Is there a gap in a qutrit chain with the moves 102 ↔ 120 and 202 ↔ 211?

Each site of an infinite chain has the states |0⟩, |1⟩, |2⟩, and H = Σhᵢ, where hᵢ acts on 3 consecutive sites as P₁ + P₂ + P₃, with orthogonal projectors on
P₁: |102⟩ + 2|120⟩
P₂: |202⟩ − 3|211⟩
P₃: the span of |021⟩, |022⟩
Bound Δ, the infimum of the positive spectrum over all finite defects and domain walls between zero-energy states.

All bounds are rounded outwards (lower ones down, upper ones up). The percentage width comes from the printed bounds.

The moves conserve the count N(1) + 2N(2). Up to period 3, the repeating patterns on which no term acts are 0, 1, 2, 01, 12, 001, 002, 011 and 122.

Upper bounds. H maps a finite defect in such patterns only to other shapes and positions of it, and any positive level among these is at least Δ. A search of hundreds of defects for low levels gave these examples:
- …222 0 222… and …222 11 222… form a closed class, which stays in place. On it 10H = [[11,−3], [−3,9]]. Here the lowest level is (10 − √10)/10 ≤ 0.6838.
- …000 202 000… and …000 211 000… form a closed class, which stays in place. On it 10H = [[1,−3], [−3,19]]. Here the lowest level is (10 − 3√10)/10 ≤ 0.05132.
- …111 0202 000…, …111 2002 000…, …111 0211 000… and …111 2011 000… form a closed class, which stays in place. On it 10H = [[3,4,−3,0], [4,8,0,0], [−3,0,21,4], [0,0,4,8]]. Here the lowest level is at most 0.0406189, a root of 250x⁴ − 1000x³ + 1175x² − 440x + 16.

On 4 sites, h₁+h₂ splits the strings on which it acts into connected classes:
0021 (and 6 more with this spectrum): 1
0102 0120 (and 5 more with this spectrum): [[1,2], [2,4]]/5, eigenvalues 0, 1
0202 0211: [[1,−3], [−3,19]]/10, characteristic polynomial 10x² − 20x + 1, eigenvalues (10 − 3√10)/10, (10 + 3√10)/10
1021 1201: [[6,2], [2,4]]/5, characteristic polynomial 5x² − 10x + 4, eigenvalues (5 − √5)/5, (5 + √5)/5
1022 1202 1211: [[12,4,0], [4,9,−3], [0,−3,9]]/10, characteristic polynomial (x − 1)(25x² − 50x + 18), eigenvalues (5 − √7)/5, 1, (5 + √7)/5
2021 2111 (and 1 more with this spectrum): [[11,−3], [−3,9]]/10, characteristic polynomial 10x² − 20x + 9, eigenvalues (10 − √10)/10, (10 + √10)/10

On 5 sites, h₁+h₂+h₃ has these lowest classes:
00202 00211 (and 1 more with this spectrum): [[1,−3], [−3,19]]/10, characteristic polynomial 10x² − 20x + 1, eigenvalues (10 − 3√10)/10, (10 + 3√10)/10
01021 01201 (and 4 more with this spectrum): [[6,2], [2,4]]/5, characteristic polynomial 5x² − 10x + 4, eigenvalues (5 − √5)/5, (5 + √5)/5
01022 01202 01211 (and 3 more with this spectrum): [[12,4,0], [4,9,−3], [0,−3,9]]/10, characteristic polynomial (x − 1)(25x² − 50x + 18), eigenvalues (5 − √7)/5, 1, (5 + √7)/5
10202 10211 12002 12011: [[3,−3,4,0], [−3,21,0,4], [4,0,8,0], [0,4,0,8]]/10, characteristic polynomial 250x⁴ − 1000x³ + 1175x² − 440x + 16, eigenvalues 0.0406, 0.690, 1.01, 2.26
20202 20211 20220 21102 21111 21120: [[2,−3,0,−3,0,0], [−3,20,0,0,−3,0], [0,0,11,0,0,−3], [−3,0,0,11,0,4], [0,−3,0,0,9,0], [0,0,−3,4,0,17]]/10, eigenvalues 0.0555, 0.823, 0.872, 1.14, …
20210 21110 (and 5 more with this spectrum): [[11,−3], [−3,9]]/10, characteristic polynomial 10x² − 20x + 9, eigenvalues (10 − √10)/10, (10 + √10)/10

Lower bounds. Let εₘ be the least nonzero level of m consecutive terms with open ends. Terms more than 2 apart commute, so their products are ≥ 0, and ‖h‖ ≤ 1. Squaring the block and adding its translates, as Knabe did, then gives Δ ≥ (mεₘ − 2²)/(m − 2), which no length below makes positive. More flexibly, a semidefinite program makes Σᵢⱼhᵢhⱼ/(m − |i − j|) − γΣhᵢ/m + Y⊗1 − 1⊗Y ≥ 0 on the block, where Y acts on the excited states of m − 1 terms, within each class of strings that they connect. Over all translates Y cancels and only distant products are missing, so H² ≥ γH and Δ ≥ γ.
m | largest matrix | εₘ ≥ | in the class of | unknowns in Y | γ | seconds
3 | 6 | 0.0406 | 10202 | 31 | 0.00912 | 0.1
4 | 9 | 0.0406 | 010202 | 157 | 0.0237 | 0.5
5 | 20 | 0.0406 | 0010202 | 670 | 0.0406188 | 3
6 | 36 | 0.0406 | 00010202 | – | not run | 0.3

What mattered at m = 5. Each version of that inequality is limited by a worst block state (uncertified), whose products at distance 0, 1, … add up to about the best γ, in units of its energy. With Y = 0 it has 3, 18, 32, 27, 20% of its energy on successive terms (averaged over degenerate states), whereas Y forces equal shares.
version | % of its energy in the leading parts of h | products by distance | γ
Y = 0 | P₂: 51, P₃: 41, P₁: 8 | 1.000, −0.968, −0.275, ≈0, ≈0 | none
no products beyond distance 2 | P₂: 49, P₃: 49, P₁: 1 (100% in all before rounding) | 1.0000, −0.9488, −0.0106 | 0.0406188
full | P₂: 49, P₃: 49, P₁: 1 (100% in all before rounding) | 1.0000, −0.9488, −0.0106, ≈0, ≈0 | 0.0406188

So 0.0406188 ≤ Δ ≤ 0.0406189, a width of under 0.001% of the upper bound.